A quantum dot of twelve unit cubes in two layers

Layer 1:
· A B ·
C D E ·
F G H ·

Layer 2:
· I J ·
· · K L
· · · ·

Layers are stacked along z, with x to the right and y up the page. Bound the lowest eigenvalue λ of the continuum −∇² in the union of A to L, with ψ = 0 on its surface. Is the seven-point finite-difference eigenvalue a bound here?

Bounds are rounded outwards (lower ones down, upper ones up). Gaps come from the printed bounds.

Enlarging the dot lowers λ, so the enclosing 4×3×2 box gives λ ≥ π²(1/16 + 1/9 + 1/4) ≥ 4.180. The ball of the same volume 12, with a radius just under 1.4203, lies lower too (Faber–Krahn), so λ ≥ π²/1.4203² ≥ 4.892. Along a wall-to-wall chord of length ℓ, the kinetic energy is at least π²/ℓ² per unit probability. Summed over the axis-parallel chords through a point, 1/ℓ² is 1/9 + 1/9 + 1/4 = 17/36 in E; 1/9 + 1/4 + 1/4 = 11/18 in A and B; 1/4 + 1/4 + 1/4 = 3/4 in J and K; 1/9 + 1/9 + 1 = 11/9 in D, G and H; 1/9 + 1/4 + 1 = 49/36 in C and F; 1/4 + 1/4 + 1 = 3/2 in I; and no less in L. So λ ≥ 17π²/36 ≥ 4.660.

A plane section, which costs at least its own lowest level (certified separately), can replace two of the chords. Each cube then pays for its section and for the chord normal to it.

normal | sections and their lower bounds | a cheapest cube | λ ≥
x | BEHJK 4.69; ADGI 9.35; CF 12.33; L 19.73 | E: 4.69 + π²/9 | 5.78
y | ABIJ 4.93; CDEKL 8.51; FGH 10.96 | A: 4.93 + π²/9 | 6.02
z | ABCDEFGH 2.72; IJKL 8.58 | A: 2.72 + π²/4 | 5.18

The inscribed 2×3×1 box ABDEGH gives λ ≤ 49π²/36 ≤ 13.44. A better trial state mixes the normalized ground states of four boxes, each extended by zero: u₁ on ABDEGH (2×3×1, level 13.44), u₂ on ABIJ (2×1×2, level 14.81), u₃ on BEJK (1×2×2, level 14.81) and u₄ on KL (2×1×1, level 22.21). Where they overlap, (∫uᵢuⱼ, ∫∇uᵢ·∇uⱼ) is (0.214, 1.30) for u₁u₂; (0.291, 1.77) for u₁u₃; (0.360, 2.67) for u₂u₃; (0.216, 1.61) for u₃u₄. These are rounded to the safe side, and ψ = 10u₁ + 7u₂ + 8u₃ + u₄ has ∫ψ² ≥ 334.296 and ∫|∇ψ|² ≤ 3829.74, so λ ≤ 11.46.

Hersch's method gives each shared face its own number p, and adds p∫ψ² over that face to the energy on one side and −p∫ψ² on the other, which changes nothing in total. Each cube then separates into intervals with these Robin coefficients at their ends (∞ at walls), and λ is at least the lowest cube's level. The table gives each interval's two coefficients and its ground state, with rounded constants and coordinates measured within the cube, and adds up the exact levels, each rounded down.

cube | x ends: ground state | y | z | level ≥
A | (∞, −0.5): sin(1.17x) | (0.5, ∞): sin(1.84(1−y)) | (∞, 1.1): sin(2.06z) | 1.35 + 3.37 + 4.24 = 8.96
B | (0.5, ∞): sin(1.84(1−x)) | (0.1, ∞): sin(1.63(1−y)) | (∞, 0.3): sin(1.74z) | 3.37 + 2.66 + 3.03 = 9.06
C | (∞, −2.3): sinh(2.25x) | (1.1, ∞): sin(2.06(1−y)) | (∞, ∞): sin(πz) | −5.06 + 4.24 + 9.86 = 9.04
D | (2.3, −1.1): sinh(0.983x + 0.46) | (1.2, −0.5): sin(0.285y + 0.23) | (∞, ∞): sin(πz) | −0.97 + 0.08 + 9.86 = 8.97
E | (1.1, ∞): sin(2.06(1−x)) | (2.1, −0.1): sin(1.02y + 0.45) | (∞, 0.7): sin(1.92z) | 4.24 + 1.04 + 3.68 = 8.96
F | (∞, −1.1): sinh(0.553x) | (∞, −1.1): sinh(0.553y) | (∞, ∞): sin(πz) | −0.31 − 0.31 + 9.86 = 9.24
G | (1.1, −0.6): sinh(0.371x + 0.35) | (∞, −1.2): sinh(0.790y) | (∞, ∞): sin(πz) | −0.14 − 0.63 + 9.86 = 9.09
H | (0.6, ∞): sin(1.88(1−x)) | (∞, −2.1): sinh(2.03y) | (∞, ∞): sin(πz) | 3.53 − 4.12 + 9.86 = 9.27
I | (∞, −1.2): sinh(0.790x) | (∞, ∞): sin(πy) | (−1.1, ∞): sinh(0.553(1−z)) | −0.63 + 9.86 − 0.31 = 8.92
J | (1.2, ∞): sin(2.09(1−x)) | (0.2, ∞): sin(1.69(1−y)) | (−0.3, ∞): sin(1.35(1−z)) | 4.37 + 2.85 + 1.82 = 9.04
K | (∞, 3.2): sin(2.48x) | (∞, −0.2): sin(1.43y) | (−0.7, ∞): sin(0.921(1−z)) | 6.15 + 2.05 + 0.84 = 9.04
L | (−3.2, ∞): sinh(3.19(1−x)) | (∞, ∞): sin(πy) | (∞, ∞): sin(πz) | −10.18 + 9.86 + 9.86 = 9.54

Hence λ ≥ 8.92, set by I, which beats the planes' 6.02. Subdividing tightens this. Each row below uses the optimal p on its grid for the lower bound, and Rayleigh–Ritz with piecewise triquadratic functions for the upper one. Graded parts grow as 1:3:5 from both ends.

parts per side | numbers p | functions | lower | upper | gap/upper | time
1 | 16 | 33 | 9.02 | 10.48 | 14% | 10 ms
2 equal | 208 | 483 | 9.43 | 10.24 | 7.9% | 40 ms
4 equal | 1984 | 4935 | 9.76 | 10.15 | 3.8% | 0.4 s
4 graded | 1984 | 4935 | 9.86 | 10.13 | 2.7% | 0.3 s
6 graded | 7056 | 17963 | 9.97 | 10.11 | 1.4% | 2.6 s

On a box, the seven-point Laplacian always underestimates λ. On this region it gives, in floating point:

spacing | inner points | eigenvalue | verdict
1/2 | 33 | 10.02 | inside the enclosure
1/3 | 170 | 10.30 | too high
1/4 | 483 | 10.32 | too high
1/6 | 1925 | 10.27 | too high
1/8 | 4935 | 10.23 | too high

So it is not a lower bound here.